Which occupied and virtual blocks of T1 and T2 matter: 6 electrons in 6 orbitals of the cation C=[C+]CS with its C1–C2–C3 angle at 80°

The cation C₃H₅S⁺ (SMILES C=[C+]CS, with its heavy atoms numbered from the left), with its C1–C2–C3 angle set to 80°. Its heavy atoms lie in the xy plane. Bond lengths in Å: C3–S 1.84. We keep 6 electrons in 6 localized RHF/6-31G orbitals, and freeze the other 32. Filled in the mean field: 1 = σ(C3–S), 2 = sp(C2), 3 = pz(S). Empty: 4 = pz(C2), 5 = p(C1) − sp(C3), 6 = σ*(C3–S).

H = Σ h_pq E_pq + ½ Σ (pq|rs)(E_pq E_rs − δ_qr E_ps), where E_pq = a_p†a_q + b_p†b_q, and a and b annihilate up and down electrons. Our bounds are for this finite model, defined by these rounded integrals, with h_pq = h_qp, (pq|rs) = (qp|rs) = (rs|pq) and all others zero. Repulsion integrals under 5 were replaced by their mean field. All energies are in millihartree.
h11 = −2749, h22 = −2148, h33 = −2158, h44 = −1973, h55 = −1856, h66 = −1994, h12 = 66, h15 = 75, h16 = −8, h25 = 21, h26 = 48, h34 = 20, h56 = −13
(11|11) = 553, (11|22) = 246, (11|33) = 369, (11|44) = 278, (11|55) = 362, (11|66) = 488, (22|22) = 613, (22|33) = 175, (22|44) = 535, (22|55) = 334, (22|66) = 246, (33|33) = 469, (33|44) = 193, (33|55) = 250, (33|66) = 365, (44|44) = 592, (44|55) = 359, (44|66) = 271, (55|55) = 529, (55|66) = 318, (66|66) = 478
(12|12) = 7, (13|13) = 19, (15|15) = 36, (16|16) = 120, (24|24) = 75, (25|25) = 42, (26|26) = 19, (34|34) = 10, (36|36) = 18, (45|45) = 6, (56|56) = 17
(11|15) = −53, (11|16) = 45, (11|25) = −31, (11|26) = −33, (11|34) = 9, (11|56) = −29, (22|12) = −9, (22|15) = 21, (22|16) = 46, (22|25) = 82, (22|26) = 69, (22|34) = −41, (22|56) = 10, (33|12) = 16, (33|15) = −30, (33|16) = −73, (33|25) = −24, (33|26) = −34, (33|34) = 35, (33|56) = 13, (44|12) = −15, (44|15) = 19, (44|16) = 55, (44|25) = 48, (44|26) = 49, (44|34) = −45, (55|12) = −24, (55|15) = 50, (55|16) = 40, (55|25) = −50, (55|26) = 6, (55|34) = −10, (55|56) = −17, (66|15) = −55, (66|16) = 42, (66|25) = −18, (66|26) = −31, (66|34) = 12, (66|56) = −26
(12|15) = −7, (12|16) = −17, (12|25) = 6, (12|56) = 6, (13|36) = −17, (15|16) = −11, (15|25) = −9, (15|26) = 11, (15|34) = −5, (15|56) = 7, (16|25) = 8, (16|26) = 10, (16|34) = −16, (16|56) = −38, (23|24) = −8, (24|45) = 11, (24|46) = 8, (25|26) = 20, (25|34) = −9, (25|56) = 6, (26|34) = −10

We want the energy E of the lowest singlet to within 0.1, using only some blocks of the three-index conditions. A block takes each factor from one class of the mean field's orbitals: occupied (o), {1,2,3}; virtual (v), {4,5,6}. The variational 2-RDM (two-electron reduced density matrix) lower bound, or bootstrap, is a semidefinite program. Its unknowns are the one- and two-body moments (expectation values), and it minimizes ⟨H⟩ under conditions that the true state meets. The moments that it finds, the minimizer, need not be those of any state. They can be taken real, and averaged over spin rotations and the changes of orbitals' signs that leave H unchanged. We start with the sum rules ⟨N⟩ = 6, ⟨E_pq N⟩ = 6⟨E_pq⟩ and ⟨S²⟩ = 0, and with ⟨O†O⟩ ≥ 0 for every O that removes two electrons (the P condition), adds two (Q) or moves one (G). At each step we try further conditions, shortlist them, and from that list keep the cheapest that meets the target, or else the cheapest that gains at least three quarters as much as the best. A new block can be a matrix of its own, or share one with other blocks, which adds the entries between them. If it joins the last matrix that we kept, we count only the rise in cost.

For orbital 1, say, α1 = a1†a1, β1 = b1†b1, α1′ = 1 − α1, n1 = E11, m1 = 2 − n1, S1 is its spin, and z1 projects on zero occupation. A configuration lists the number of electrons in each orbital. The upper bound comes from a trial state, here the lowest singlet eigenvector, at −9395.365. Its main configurations, with their weights rounded down, are 222000 96.2%, 202200 1.8%, 022002 0.70%, 211101 0.21%, 211110 0.15%, 202020 0.13%. Numbers are computed in floating point unless they are called proved. Proved bounds are rounded outwards. Unproved energies and gains can be off by 1 in their last digit, as we round them so that they add up. Working uses the printed numbers, an expectation value given without working uses the unrounded moments, and a 0 may be a small number rounded.

Step 1. P, Q and G give −9399.602, which leaves a gap of 4.237. We show a few of the moments, rounded, in units of 10⁻⁴. We mostly pick ones that differ a lot from the trial state's, or that a test below depends on.
moment | meaning | trial state | minimizer
m3 | holes in pz(S) | 68 | 175
n5 | electrons in orbital 5 | 77 | 169
z1 | σ(C3–S) empty | 77 | 92
m1n6 | holes in σ(C3–S) times electrons in σ*(C3–S) | 315 | 388
m2n6 | holes in sp(C2) times electrons in σ*(C3–S) | 73 | 211
E21m1 | an electron from σ(C3–S) to sp(C2), times holes in σ(C3–S) | −20 | 2
E61E43 | electrons from σ(C3–S) to σ*(C3–S) and from pz(S) to pz(C2) | 598 | 992
Against the trial state, the minimizer changes the terms of H that move no electrons by +7.41. Among the others, it saves most on moving two electrons from σ(C3–S) and pz(S) to pz(C2) and σ*(C3–S) (−1.26), then a pair from σ(C3–S) to σ*(C3–S) (−1.21), then two electrons from sp(C2) to orbital 5 and σ*(C3–S) (−1.09).
With K = n4 + n5 + n6 electrons excited, ⟨K(K − 1)⟩/⟨K⟩ would be 1 for double excitations alone. It is 1.01 in the trial state and 1.60 in the minimizer, whose excitations come in larger bunches.

To find the numbered tests, we scan thousands of simple three-index inequalities at the minimizer, and pick a few that it breaks, favouring short ones with a large estimated gain.

Erdahl's T2 condition is ⟨O†O + OO†⟩ ≥ 0 for any sum O of products of a creator followed by two annihilators. The three-body terms cancel.
(1) This tests the amplitude for moving an electron from σ(C3–S) to sp(C2) with the T2 operators u = b1†a1a2, v = b2†a1a2 and w = b1†a1a5, writing (u,v) for ⟨u†v + vu†⟩.
(u,u) = ⟨α1β1′α2 + α1′β1α2′⟩ = ⟨β1′ − α1′β1′ + α1′α2′ − β1′α2′⟩ = 103 − 92 + 27 − 24 = 14
(v,v) = ⟨α1α2β2′ + α1′α2′β2⟩ = ⟨β2′ + α1′α2′ − α1′β2′ − α2′β2′⟩ = 278 + 27 − 24 − 243 = 38
(w,w) = ⟨α1β1′α5 + α1′β1α5′⟩ = ⟨α1′ − α1′β1′ − α1′α5 + β1′α5⟩ = 103 − 92 − 36 + 32 = 7
(u,v) = ⟨−b2†b1 + b2†b1α1′ + b2†b1α2′⟩ = −(−43) + 1 + (−4) = 40
(u,w) = ⟨−a5†a2α1′ + a5†a2β1′⟩ = −(−11) + (−6) = 5
(v,w) = ⟨−a5†b2†b1a2⟩ = −6
For O = 3u − 2v − w, (O,O) = 9(14) + 4(38) + 7 − 12(40) − 6(5) + 4(−6) = −249, which is impossible. The trial state gives 42.

T1 is like T2, but for products of three annihilators.
(2) This tests the amplitude for moving an electron from σ(C3–S) to sp(C2) with the T1 operators u = b1a2a6, v = a1b1a6 and w = a3b3a6.
(u,u) = ⟨β1α2α6 + β1′α2′α6′⟩ = ⟨α6 + β1′α2′ − β1′α6 − α2′α6⟩ = 128 + 24 − 93 − 60 = −1, which is already impossible
(v,v) = ⟨α1β1α6 + α1′β1′α6′⟩ = ⟨α6 + α1′β1′ − α1′α6 − β1′α6⟩ = 128 + 92 − 101 − 93 = 26
(w,w) = ⟨α3β3α6 + α3′β3′α6′⟩ = ⟨α6 + α3′β3′ − α3′α6 − β3′α6⟩ = 128 + 16 − 35 − 44 = 65
(u,v) = ⟨a2†a1β1′ − a2†a1α6⟩ = 1 − (−23) = 24
(u,w) = ⟨−a3†b3†b1a2⟩ = −6
(v,w) = ⟨a3†b3†b1a1⟩ = 30
For O = 3u − 2v + w, (O,O) = 9(−1) + 4(26) + 65 − 12(24) + 6(−6) − 4(30) = −284, which is impossible. The trial state gives 82.

A condition's cost is its number of Lagrange multipliers: one for an equation or inequality, and r(r + 1)/2 for each spin block with r rows, which makes 2034 for P, Q and G. Its least eigenvalue is that of its matrix at the current minimizer, in the moments' units, with a row for each distinct product of operators. Its gain is the rise in the bound when we add it and solve again.
condition | cost | least eigenvalue | gain
T1 on ooo | 37 | 9581 | 0.000
T1 on oov | 423 | −31 | 0.638
T1 on ovv | 423 | −31 | 1.028
T1 on vvv | 37 | 9583 | 0.000
T2 on o†oo | 423 | −15 | 0.290
T2 on o†ov | 1863 | −24 | 0.734
T2 on o†vv | 423 | 9572 | 0.000
T2 on v†oo | 423 | 9569 | 0.000
T2 on v†ov | 1863 | −24 | 0.549
T2 on v†vv | 423 | −2.8 | 0.002
We keep T1 on ovv, and the gap falls to 3.209.

Step 2.
moment | meaning | trial state | minimizer
m3 | holes in pz(S) | 68 | 147
n5 | electrons in orbital 5 | 77 | 151
z2 | sp(C2) empty | 215 | 235
m1n6 | holes in σ(C3–S) times electrons in σ*(C3–S) | 315 | 371
E52 | an electron from sp(C2) to orbital 5 | −313 | −410
⟨K(K − 1)⟩/⟨K⟩ is 1.55, against 1.01 in the trial state.

(3) This tests the amplitude for moving an electron from σ(C3–S) to sp(C2) with the T2 operators u = b1†a1a2, v = b2†a1a2 and w = b2†a1a5.
(u,u) = ⟨α1β1′α2 + α1′β1α2′⟩ = ⟨β1′ − α1′β1′ + α1′α2′ − β1′α2′⟩ = 97 − 87 + 29 − 32 = 7
(v,v) = ⟨α1α2β2′ + α1′α2′β2⟩ = ⟨β2′ + α1′α2′ − α1′β2′ − α2′β2′⟩ = 279 + 29 − 32 − 235 = 41
(w,w) = ⟨α1β2′α5 + α1′β2α5′⟩ = ⟨α1′ − α1′β2′ − α1′α5 + β2′α5⟩ = 97 − 32 − 33 + 47 = 79
(u,v) = ⟨−b2†b1 + b2†b1α1′ + b2†b1α2′⟩ = −(−41) + (−4) + (−12) = 25
(u,w) = ⟨−a5†b1†b2a2⟩ = 5
(v,w) = ⟨−a5†a2α1′ + a5†a2β2′⟩ = −(−11) + 32 = 43
For O = 4u − 3v + w, (O,O) = 16(7) + 9(41) + 79 − 24(25) + 8(5) − 6(43) = −258, which is impossible. The trial state gives 108.

(4) This tests the amplitude for moving a pair from pz(S) to σ*(C3–S) with the T1 operators u = a1a6b6, v = a1a5b5 and w = a1a3b3.
(u,u) = ⟨α1α6β6 + α1′α6′β6′⟩ = ⟨α1′ − α1′α6 − α1′β6 + α6β6⟩ = 97 − 95 − 90 + 105 = 17
(v,v) = ⟨α1α5β5 + α1′α5′β5′⟩ = ⟨α1′ − α1′α5 − α1′β5 + α5β5⟩ = 97 − 33 − 28 + 37 = 73
(w,w) = ⟨α1α3β3 + α1′α3′β3′⟩ = ⟨1 − α1′ − α3′ − β3′ + α1′α3′ + α1′β3′ + α3′β3′⟩ = 10000 − 97 − 74 − 74 + 15 + 15 + 21 = 9806
(u,v) = ⟨a6†b6†b5a5⟩ = 25
(u,w) = ⟨a6†b6†b3a3⟩ = −409
(v,w) = ⟨a5†b5†b3a3⟩ = 121
For O = 20u − 7v + w, (O,O) = 400(17) + 49(73) + 9806 − 280(25) + 40(−409) − 14(121) = −4871, which is impossible. The trial state gives 6719.

From here on we list a block on its own only if its least eigenvalue is negative, and among the six lowest for single blocks. We try only a few shared matrices: up to five that add a block to the last matrix that we kept and, from step 3, up to two that pair new blocks of the other type, T1 or T2. Where there are more to choose from, we compare their least eigenvalues, and favour low ones. We solve with 12 conditions, and list 7.
condition | cost | least eigenvalue | gain
T1 on oov | 423 | −13 | 0.091
T2 on o†oo | 423 | −6.7 | 0.044
T2 on o†ov | 1863 | −7.8 | 0.182
T2 on v†ov | 1863 | −6.3 | 0.084
T1 on ovv and ooo in one matrix | 262 | −25 | 0.692
T1 on ovv and oov in one matrix | 1233 | −30 | 1.076
T1 on ovv and vvv in one matrix | 262 | −9.4 | 0.265
The last addition has cut the gain of T1 on oov from 0.638 to 0.091. We keep T1 on ovv and oov in one matrix, and the gap falls to 2.133.

Step 3.
moment | meaning | trial state | minimizer
z1 | σ(C3–S) empty | 77 | 86
m1m2 | holes in σ(C3–S) times holes in sp(C2) | 22 | 132
m2n5 | holes in sp(C2) times electrons in orbital 5 | 105 | 188
m2n6 | holes in sp(C2) times electrons in σ*(C3–S) | 73 | 203
E61² | a pair from σ(C3–S) to σ*(C3–S) | −1681 | −1735
⟨K(K − 1)⟩/⟨K⟩ is 1.46, against 1.01 in the trial state.

(5) This tests the amplitude for moving two electrons from σ(C3–S) and orbital 5 to sp(C2) and σ*(C3–S) with the T2 operators u = b1†a1a6, v = b2†a1a5 and w = b2†a2a5.
(u,u) = ⟨α1β1′α6 + α1′β1α6′⟩ = ⟨α1′ − α1′β1′ − α1′α6 + β1′α6⟩ = 95 − 86 − 90 + 86 = 5
(v,v) = ⟨α1β2′α5 + α1′β2α5′⟩ = ⟨α1′ − α1′β2′ − α1′α5 + β2′α5⟩ = 95 − 36 − 26 + 39 = 72
(w,w) = ⟨α2β2′α5 + α2′β2α5′⟩ = ⟨α2′ − α2′β2′ − α2′α5 + β2′α5⟩ = 267 − 231 − 55 + 39 = 20
(u,v) = ⟨−a6†b2†b1a5⟩ = 23
(u,w) = 0
(v,w) = ⟨−a2†a1 + a2†a1β2′ + a2†a1α5⟩ = −(−40) + (−18) + (−4) = 18
For O = 3u − v + w, (O,O) = 9(5) + 72 + 20 − 6(23) + 6(0) − 2(18) = −37, which is impossible. The trial state gives 29.9.

(6) This tests the amplitude for moving a pair from sp(C2) to pz(C2) with the T1 operators u = a2b2a5, v = a1b1a5 and w = a4b4a5.
(u,u) = ⟨α2β2α5 + α2′β2′α5′⟩ = ⟨α5 + α2′β2′ − α2′α5 − β2′α5⟩ = 57 + 231 − 55 − 39 = 194
(v,v) = ⟨α1β1α5 + α1′β1′α5′⟩ = ⟨α5 + α1′β1′ − α1′α5 − β1′α5⟩ = 57 + 86 − 26 − 24 = 93
(w,w) = ⟨α4β4α5 + α4′β4′α5′⟩ = ⟨1 − α4 − β4 − α5 + α4β4 + α4α5 + β4α5⟩ = 10000 − 236 − 236 − 57 + 198 + 10 + 14 = 9693
(u,v) = ⟨a2†b2†b1a1⟩ = 19
(u,w) = ⟨a4†b4†b2a2⟩ = −1367
(v,w) = ⟨a4†b4†b1a1⟩ = 43
For O = 7u − 2v + w, (O,O) = 49(194) + 4(93) + 9693 − 28(19) + 14(−1367) − 4(43) = −271, which is impossible. The trial state gives 533.

We solve with 12 conditions, and list 7.
condition | cost | least eigenvalue | gain
T2 on o†oo | 423 | −1.9 | 0.008
T2 on o†ov | 1863 | −5.0 | 0.113
T2 on v†ov | 1863 | −3.0 | 0.050
T1 on ovv, oov and ooo in one matrix | 487 | −16 | 0.494
T1 on ovv, oov and vvv in one matrix | 487 | −22 | 0.642
T2 on v†oo and v†vv in one matrix | 1656 | −16 | 0.153
T2 on o†vv and v†ov in one matrix | 3987 | −16 | 0.375
We keep T1 on ovv, oov and vvv in one matrix, and the gap falls to 1.491.

Step 4.
moment | meaning | trial state | minimizer
z1 | σ(C3–S) empty | 77 | 84
m1m2 | holes in σ(C3–S) times holes in sp(C2) | 22 | 108
m2n6 | holes in sp(C2) times electrons in σ*(C3–S) | 73 | 178
E61² | a pair from σ(C3–S) to σ*(C3–S) | −1681 | −1735
E61E43 | electrons from σ(C3–S) to σ*(C3–S) and from pz(S) to pz(C2) | 598 | 745
Against the trial state, the minimizer changes the terms of H that move no electrons by +2.91. Among the others, it saves most on moving a pair from σ(C3–S) to σ*(C3–S) (−0.64), then two electrons from σ(C3–S) and pz(S) to pz(C2) and σ*(C3–S) (−0.47), then a pair from pz(S) to σ*(C3–S) (−0.42).
⟨K(K − 1)⟩/⟨K⟩ is 1.29, against 1.01 in the trial state.

(7) This tests the amplitude for moving two electrons from σ(C3–S) and orbital 5 to sp(C2) and σ*(C3–S) with the T2 operators u = b1†a1a6, v = b1†a1a2 and w = b2†a1a5.
(u,u) = ⟨α1β1′α6 + α1′β1α6′⟩ = ⟨α1′ − α1′β1′ − α1′α6 + β1′α6⟩ = 93 − 84 − 89 + 84 = 4
(v,v) = ⟨α1β1′α2 + α1′β1α2′⟩ = ⟨β1′ − α1′β1′ + α1′α2′ − β1′α2′⟩ = 93 − 84 + 24 − 29 = 4
(w,w) = ⟨α1β2′α5 + α1′β2α5′⟩ = ⟨α1′ − α1′β2′ − α1′α5 + β2′α5⟩ = 93 − 29 − 16 + 28 = 76
(u,v) = ⟨−a6†a2α1′ + a6†a2β1′⟩ = −(−1) + (−3) = −2
(u,w) = ⟨−a6†b2†b1a5⟩ = 23
(v,w) = ⟨−a5†b1†b2a2⟩ = 4
For O = 3u + v − w, (O,O) = 9(4) + 4 + 76 + 6(−2) − 6(23) − 2(4) = −42, which is impossible. The trial state gives 44.

We solve with 10 conditions, and list 6.
condition | cost | least eigenvalue | gain
T2 on o†oo | 423 | −0.65 | 0.002
T2 on o†ov | 1863 | −5.8 | 0.213
T2 on v†ov | 1863 | −0.59 | 0.006
T1 on ovv, oov, vvv and ooo in one matrix | 552 | −10 | 0.379
T2 on o†ov and v†ov in one matrix | 7371 | −7.4 | 0.294
T2 on o†ov and v†vv in one matrix | 3987 | −7.4 | 0.281
The last addition has raised the gain of T2 on o†ov from 0.113 to 0.213. We keep T1 on ovv, oov, vvv and ooo in one matrix, and the gap falls to 1.112.

Step 5. The unit is now 10⁻⁵.
moment | meaning | trial state | minimizer
m1m2 | holes in σ(C3–S) times holes in sp(C2) | 220 | 950
m2n6 | holes in sp(C2) times electrons in σ*(C3–S) | 727 | 1663
S3·S4 | spin correlation of pz(S) and pz(C2) | −430 | −626
S4·S5 | spin correlation of pz(C2) and orbital 5 | −23 | −48
E61² | a pair from σ(C3–S) to σ*(C3–S) | −16813 | −17234
⟨K(K − 1)⟩/⟨K⟩ is 1.26, against 1.01 in the trial state.

(8) This tests the spins and occupations of pz(S), pz(C2) and orbital 5 with the T2 operators u = b4†a3a4 and v = b5†a3a5.
(u,u) = ⟨α3α4β4′ + α3′α4′β4⟩ = ⟨α4 − α3′α4 + α3′β4 − α4β4⟩ = 2325 − 428 + 11 − 1921 = −13, which is already impossible
(v,v) = ⟨α3α5β5′ + α3′α5′β5⟩ = ⟨α5 − α3′α5 + α3′β5 − α5β5⟩ = 503 − 80 + 94 − 252 = 265
(u,v) = ⟨−a4†b5†b4a5⟩ = −32
For O = 7u + v, (O,O) = 49(−13) + 265 + 14(−32) = −820, which is impossible. The trial state gives 333.

We solve with 8 conditions, and list 5.
condition | cost | least eigenvalue | gain
T2 on o†oo | 423 | −16 | 0.009
T2 on o†ov | 1863 | −34 | 0.104
T2 on v†ov | 1863 | −22 | 0.038
T2 on o†ov and v†ov in one matrix | 7371 | −43 | 0.186
T2 on o†ov and v†vv in one matrix | 3987 | −43 | 0.166
The last addition has raised the gain of T2 on v†ov from 0.006 to 0.038. We keep T2 on o†ov and v†vv in one matrix, and the gap falls to 0.946.

Step 6.
moment | meaning | trial state | minimizer
m3 | holes in pz(S) | 683 | 1012
m2n6 | holes in sp(C2) times electrons in σ*(C3–S) | 727 | 1431
S3·S4 | spin correlation of pz(S) and pz(C2) | −430 | −618
E61² | a pair from σ(C3–S) to σ*(C3–S) | −16813 | −17162
E43n4 | an electron from pz(S) to pz(C2), times electrons in pz(C2) | 84 | 72
⟨K(K − 1)⟩/⟨K⟩ is 1.20, against 1.01 in the trial state.

(9) This tests the amplitude for moving an electron from pz(S) to pz(C2) with the T2 operators u = b4†a3a4, v = b3†a3a4 and w = b2†a2a3.
(u,u) = ⟨α3α4β4′ + α3′α4′β4⟩ = ⟨α4 − α3′α4 + α3′β4 − α4β4⟩ = 2334 − 428 + 16 − 1920 = 2
(v,v) = ⟨α3β3′α4 + α3′β3α4′⟩ = ⟨α3′ − α3′β3′ − α3′α4 + β3′α4⟩ = 506 − 65 − 428 + 16 = 29
(w,w) = ⟨α2β2′α3 + α2′β2α3′⟩ = ⟨β2′ − α2′β2′ + α2′α3′ − β2′α3′⟩ = 2560 − 2201 + 151 − 212 = 298
(u,v) = ⟨b4†b3α3′ − b4†b3α4⟩ = 45 − 36 = 9
(u,w) = ⟨a2†b4†b2a4⟩ = −38
(v,w) = ⟨a4†b2†b3a2⟩ = 15
For O = 7u − 2v + w, (O,O) = 49(2) + 4(29) + 298 − 28(9) + 14(−38) − 4(15) = −332, which is impossible. The trial state gives 133.

We solve with 8 conditions, and list 5.
condition | cost | least eigenvalue | gain
T2 on v†ov | 1863 | −4.2 | 0.004
T2 on o†ov, v†vv and o†oo in one matrix | 2934 | −13 | 0.060
T2 on o†ov, v†vv and o†vv in one matrix | 2934 | −27 | 0.086
T2 on o†ov, v†vv and v†oo in one matrix | 2934 | −63 | 0.164
T2 on o†ov, v†vv and v†ov in one matrix | 7209 | −46 | 0.180
We keep T2 on o†ov, v†vv and v†oo in one matrix, and the gap falls to 0.782.

Step 7. The unit is now 10⁻⁴.
moment | meaning | trial state | minimizer
m3 | holes in pz(S) | 68 | 97
m2n6 | holes in sp(C2) times electrons in σ*(C3–S) | 73 | 116
S3·S4 | spin correlation of pz(S) and pz(C2) | −43 | −60
E61 | an electron from σ(C3–S) to σ*(C3–S) | −32 | −50
E61E43 | electrons from σ(C3–S) to σ*(C3–S) and from pz(S) to pz(C2) | 598 | 693
Against the trial state, the minimizer changes the terms of H that move no electrons by +2.18. Among the others, it saves most on moving two electrons from σ(C3–S) and pz(S) to pz(C2) and σ*(C3–S) (−0.31), then an electron from σ(C3–S) to σ*(C3–S) (−0.30), then an electron from sp(C2) to orbital 5 (−0.29).

We solve with 6 conditions, and list 4.
condition | cost | least eigenvalue | gain
T2 on v†ov | 1863 | −0.34 | 0.004
T2 on o†ov, v†vv, v†oo and o†oo in one matrix | 3744 | −1.9 | 0.123
T2 on o†ov, v†vv, v†oo and o†vv in one matrix | 3744 | −3.6 | 0.106
T2 on o†ov, v†vv, v†oo and v†ov in one matrix | 8910 | −5.5 | 0.240
We keep T2 on o†ov, v†vv, v†oo and v†ov in one matrix, and the gap falls to 0.542.

We stop here, at our limit of seven steps.

T2′ extends T2 by letting each of its two squares add its own single annihilators, on any of the same orbitals, to O.
These seven additions cost 18526, and fall short of the target. Leaving out each matrix in turn would lose 0.098 and 0.570. For comparison, P, Q and G would leave 1.112 with all of T1 at a cost of 2695, or 0.064 with all of T2′ at a cost of 30201.

For the conditions that we kept, the Lagrange multipliers write H as a constant plus terms with nonnegative expectation values (a sum-of-squares certificate, too long to print). Rounding them and the trial state, checking in exact arithmetic and rounding the result outwards proves −9395.908 ≤ E ≤ −9395.365.
Evaluating the certificate in the trial state shows where the remaining gap is, rounded so as to add up: 0.015 in P, 0.039 in Q, 0.165 in G, 0.088 in T1 on ovv, oov, vvv and ooo in one matrix and 0.235 in T2 on o†ov, v†vv, v†oo and v†ov in one matrix.